Seven quantum particles joined as a network of 11 bonds: bounds from springs

Seven distinguishable particles of mass 1, except that number 2 has mass 2, move in the two-dimensional continuum at zero total momentum. They are bonded along 13, 14, 15, 16, 17, 24, 25, 26, 27, 34, 67, and H = Σpᵢ²/2mᵢ + Σ_bonds v(r), with ħ = 1. Bound the ground-state energy E for v = −1/r and v = r.

Bounds are rounded outwards (lower ones down, upper ones up), and the constants in their formulas in the safe direction; error margins can move even an exact value by one in its last digit. Percentages come from the printed numbers.

If the kinetic energy is at least Σap², with each p conjugate to its bond, then E is at least the sum of the lowest levels e(a) of ap² + v. The naive split divides each particle's 1/2m equally among its bonds. Any springs kr²/2 on the bonds give a split that wastes nothing: if their ground state has ⟨r²⟩ = D on a bond, then a = kD²/2 and p = Σₗ⟨rₗ·r⟩pₗ/⟨r²⟩ (optimized Hall–Post). In the tables D, a and e are rounded down in turn, and sums count each bond of a row. For k = 1 the normal modes' z = ω² solve (z − 2)(z − 4)(2z⁴ − 28z³ + 134z² − 259z + 168) = 0, and are 1.36, 2, 2.63, 3.76, 4, 6.26, so Σω = ΣD ≈ 10.64.
bonds | naive a | D | a
13 | 1/10 + 1/4 = 7/20 | 1.05714 | 0.55877
14 | 1/10 + 1/6 = 4/15 | 0.95020 | 0.45144
15 | 1/10 + 1/4 = 7/20 | 1.06335 | 0.56535
16, 17 | 1/10 + 1/6 = 4/15 | 0.95979 | 0.46059
24 | 1/16 + 1/6 = 11/48 | 0.89458 | 0.40013
25 | 1/16 + 1/4 = 5/16 | 0.95515 | 0.45615
26, 27 | 1/16 + 1/6 = 11/48 | 0.85160 | 0.36261
34 | 1/4 + 1/6 = 5/12 | 1.09757 | 0.60232
67 | 1/6 + 1/6 = 1/3 | 0.99999 | 0.49999

For v = −1/r, scaling gives e(a) = −1/a. The best springs obey k ∝ 1/D^(3/2), solved by iteration (0.06 s) and rounded.
bond | naive e | e at k = 1 | tuned k | D | a | e
13 | −2.858 | −1.790 | 0.47 | 1.4961 | 0.5260 | −1.902
14 | −3.750 | −2.216 | 0.68 | 1.1750 | 0.4694 | −2.131
15 | −2.858 | −1.769 | 0.54 | 1.3672 | 0.5046 | −1.982
16 (×2) | −3.750 | −2.172 | 0.73 | 1.1159 | 0.4545 | −2.201
24 | −4.364 | −2.500 | 0.83 | 1.0281 | 0.4386 | −2.280
25 | −3.200 | −2.193 | 0.68 | 1.1724 | 0.4673 | −2.140
26 (×2) | −4.364 | −2.758 | 1 | 0.9066 | 0.4109 | −2.434
34 | −2.400 | −1.661 | 0.44 | 1.5627 | 0.5372 | −1.862
67 | −3.000 | −2.001 | 0.73 | 1.1197 | 0.4576 | −2.186
Summing over bonds gives E ≥ −38.658 (naive), −23.990 (k = 1) and −23.753 (tuned k). Parabolas α + 1.8 kr²/2 that touch v lie above it, so envelope theory gives Σα + Σω ≤ −17.794 + 8.839 × √1.8, and E ≤ −5.935. A Gaussian with variances sD has ⟨H⟩ ≤ 2.2097/s − 12.838/√s, so E ≤ −18.646 at s = 0.118. Write it as exp(−ρ²/4s). Any function of this hyperradius ρ sees at most −0.73657∇² − 41.623/ρ in 12 dimensions, the operator that reproduces those terms, so E ≤ −19.438.
Thus −23.753 ≤ E ≤ −19.438. Relative to the best upper bound, the three splits fall short by 99%, 23% and 22%, and the envelope misses by 69%. Tuning the springs closes 5% of the gap left at k = 1.

For v = r, scaling gives e(a) ≥ 1.73721 a^(1/3). The best springs obey k ∝ 1/√D, solved by iteration (0.05 s) and rounded.
bond | naive e | e at k = 1 | tuned k | D | a | e
13 | 1.224 | 1.43085 | 0.88 | 1.12315 | 0.55504 | 1.42766
14 | 1.118 | 1.33265 | 0.94 | 0.98754 | 0.45836 | 1.33943
15 | 1.224 | 1.43645 | 0.88 | 1.11964 | 0.55158 | 1.42469
16 (×2) | 1.118 | 1.34160 | 0.93 | 0.99270 | 0.45823 | 1.33930
24 | 1.063 | 1.28012 | 0.97 | 0.91718 | 0.40799 | 1.28845
25 | 1.178 | 1.33727 | 0.93 | 0.99395 | 0.45939 | 1.34043
26 (×2) | 1.063 | 1.23879 | 1 | 0.86462 | 0.37378 | 1.25138
34 | 1.297 | 1.46710 | 0.86 | 1.16954 | 0.58816 | 1.45551
67 | 1.204 | 1.37881 | 0.92 | 1.03005 | 0.48806 | 1.36776
Summing over bonds gives E ≥ 12.670 (naive), 14.82403 (k = 1) and 14.82529 (tuned k). Parabolas α + 1.1 kr²/2 that touch v lie above it, so envelope theory gives Σα + Σω ≤ 5.384 + 10.246 × √1.1, and E ≤ 16.131. A Gaussian with variances sD has ⟨H⟩ ≤ 2.5613/s + 13.806 √s, so E ≤ 14.882 at s = 0.516. Functions of its hyperradius see at most −0.85377∇² + 4.0693 ρ in 12 dimensions, so E ≤ 14.868.
Thus 14.82529 ≤ E ≤ 14.868. Relative to the best upper bound, the three splits fall short by 15%, 0.30% and 0.29%, and the envelope misses by 8.5%. Tuning the springs closes 3% of the gap left at k = 1.